Solvable potentials from below for a well between two plateaus

(a) A particle on the line has H = −d²/dx² + V with V = 8 tanh⁴x − (1/4) tanh²x + tanh x (ħ²/2m = 1). E₀ < E₁ < … are its levels. Bound the first levels from below, each by its own solvable potential, and enclose the spacing E₁ − E₀.
(b) As in (a), with V = 60 tanh⁴x − (1/4) tanh²x + tanh x.

Bounds are rounded outwards (lower ones down, upper ones up). Percentages and bounds on E₁ − E₀ come from the rounded numbers as printed.

(a) Put t = tanh x ∈ (−1, 1), so that t′ = 1 − t² and V = 8t⁴ − t²/4 + t, which tends to 27/4 on the left and 35/4 on the right.

By the min–max principle, V ≥ V₀ + C everywhere puts each level at least C above the matching level of V₀. The best V₀ can differ for each n.

Level n = 0. The Rosen–Morse potential V₀ = 15t²/4 + t has levels eₙ = 15/4 − (3/2 − n)² − (1/4)/(3/2 − n)² while 3/2 − n > √2/2, and a continuum from 11/4. Since
  V − V₀ + 1/2 = 8t⁴ − 4t² + 1/2 = 8(t² − 1/4)² ≥ 0
min–max gives E₀ ≥ 25/18 − 1/2 = 8/9.

Level n = 1. The Rosen–Morse potential V₀ = 35t²/4 + 15t/16 has levels eₙ = 35/4 − (5/2 − n)² − (225/1024)/(5/2 − n)² while 5/2 − n > √30/8, and a continuum from 125/16. Since
  V − V₀ + 13/5 = 8t⁴ − 9t² + t/16 + 13/5 = 8(t + 3/4)²(t − 3/4)² + (t/16 + 11/160) ≥ 0
min–max gives E₁ ≥ 1639/256 − 13/5 = 4867/1280.

Level n = 2. The Rosen–Morse potential V₀ = 12t² + t has levels eₙ = 12 − (3 − n)² − (1/4)/(3 − n)² while 3 − n > √2/2, and a continuum from 11. Since
  V − V₀ + 2401/512 = 8t⁴ − 49t²/4 + 2401/512 = 8(t² − 49/64)² ≥ 0
min–max gives E₂ ≥ 43/4 − 2401/512 = 3103/512.

Upper bounds. The eigenvalues of H on any two-dimensional subspace, its Ritz values, lie above E₀ and E₁ in turn. Take φ = e^(−x/4) (sech x)^(3/2) and the orthogonal χ = (t + 1/6)φ. Matrix elements are taken as (g, Hh) = ∫(g′h′ + Vgh). Averaging over the normalized φ², (n + 3)⟨tⁿ⁺¹⟩ = n⟨tⁿ⁻¹⟩ − (1/2)⟨tⁿ⟩, so ⟨t⟩ = −1/6, ⟨t²⟩ = 13/48, ⟨t³⟩ = −3/32, ⟨t⁴⟩ = 55/384, ⟨t⁵⟩ = −49/768 and ⟨t⁶⟩ = 383/4096. Then
  (φ, Hφ) = ⟨8t⁴ + 2t² + 7t/4 + 1/16⟩ = 55/48 + 13/24 − 7/24 + 1/16 = 35/24
  (φ, Hχ) = ⟨8t⁵ + 4t⁴/3 + 7t³/2 + 7t²/3 − 55t/48 − 23/96⟩ = −49/96 + 55/288 − 21/64 + 91/144 + 55/288 − 23/96 = −37/576
  (χ, Hχ) = ⟨8t⁶ + 8t⁵/3 + 56t⁴/9 + 41t³/12 − 607t²/144 − 67t/72 + 529/576⟩ = 383/512 − 49/288 + 385/432 − 41/128 − 7891/6912 + 67/432 + 529/576 = 14939/13824
  ‖χ‖² = ⟨t² + t/3 + 1/36⟩ = 13/48 − 1/18 + 1/36 = 35/144
The Ritz values solve (E − 35/24)(E − 14939/3360) = 1369/80640, so E₀ ≤ 6613/2240 − √((10039/6720)² + 1369/80640) < 1.46 and E₁ ≤ 6613/2240 + √((10039/6720)² + 1369/80640) < 4.46.

So 0.88 ≤ E₀ ≤ 1.46 and 3.80 ≤ E₁ ≤ 4.46, which gives 2.34 ≤ E₁ − E₀ ≤ 3.58. Numerically (not certified) the levels are 1.355, 4.426 and 6.630, so the lower bounds 0.88, 3.80 and 6.06 miss by 15%, 20% and 19% of the first spacing.

(b) Put t = tanh x ∈ (−1, 1), so that t′ = 1 − t² and V = 60t⁴ − t²/4 + t, which tends to 235/4 on the left and 243/4 on the right.

Level n = 0. The Rosen–Morse potential V₀ = 12t² + 6t/5 has levels eₙ = 12 − (3 − n)² − (9/25)/(3 − n)² while 3 − n > √15/5, and a continuum from 54/5. Since
  V − V₀ + 3/4 = 60t⁴ − 49t²/4 − t/5 + 3/4 = (t − 1/3)²[60(t + 1/3)² + 1/2040] + (2209/2040)(t − 13/141)² ≥ 0
min–max gives E₀ ≥ 74/25 − 3/4 = 221/100.

Level n = 1. The Rosen–Morse potential V₀ = 30t² + t has levels eₙ = 30 − (5 − n)² − (1/4)/(5 − n)² while 5 − n > √2/2, and a continuum from 29. Since
  V − V₀ + 23/6 = 60t⁴ − 121t²/4 + 23/6 = 60(t² − 121/480)² + 79/3840 ≥ 0
min–max gives E₁ ≥ 895/64 − 23/6 = 1949/192.

Level n = 2. The Rosen–Morse potential V₀ = 42t² + t has levels eₙ = 42 − (6 − n)² − (1/4)/(6 − n)² while 6 − n > √2/2, and a continuum from 41. Since
  V − V₀ + 15/2 = 60t⁴ − 169t²/4 + 15/2 = 60(t² − 169/480)² + 239/3840 ≥ 0
min–max gives E₂ ≥ 1663/64 − 15/2 = 1183/64.

Upper bounds. Take φ = sech⁵x and the orthogonal χ = tφ. Averaging over the normalized φ², (n + 10)⟨tⁿ⁺¹⟩ = n⟨tⁿ⁻¹⟩, so ⟨t⟩ = 0, ⟨t²⟩ = 1/11, ⟨t³⟩ = 0, ⟨t⁴⟩ = 3/143, ⟨t⁵⟩ = 0 and ⟨t⁶⟩ = 1/143. Then
  (φ, Hφ) = ⟨60t⁴ + 99t²/4 + t⟩ = 180/143 + 9/4 = 2007/572
  (φ, Hχ) = ⟨60t⁵ + 119t³/4 + t² − 5t⟩ = 1/11
  (χ, Hχ) = ⟨60t⁶ + 143t⁴/4 + t³ − 12t² + 1⟩ = 60/143 + 3/4 − 12/11 + 1 = 617/572
  ‖χ‖² = ⟨t²⟩ = 1/11
The Ritz values solve (E − 2007/572)(E − 617/52) = 1/11, so E₀ ≤ 4397/572 − √((1195/286)² + 1/11) < 3.5 and E₁ ≤ 4397/572 + √((1195/286)² + 1/11) < 11.9.

So 2.2 ≤ E₀ ≤ 3.5 and 10.1 ≤ E₁ ≤ 11.9, which gives 6.6 ≤ E₁ − E₀ ≤ 9.7. Numerically (not certified) the levels are 3.44, 11.74 and 21.30, so the lower bounds 2.2, 10.1 and 18.4 miss by 15%, 20% and 35% of the first spacing.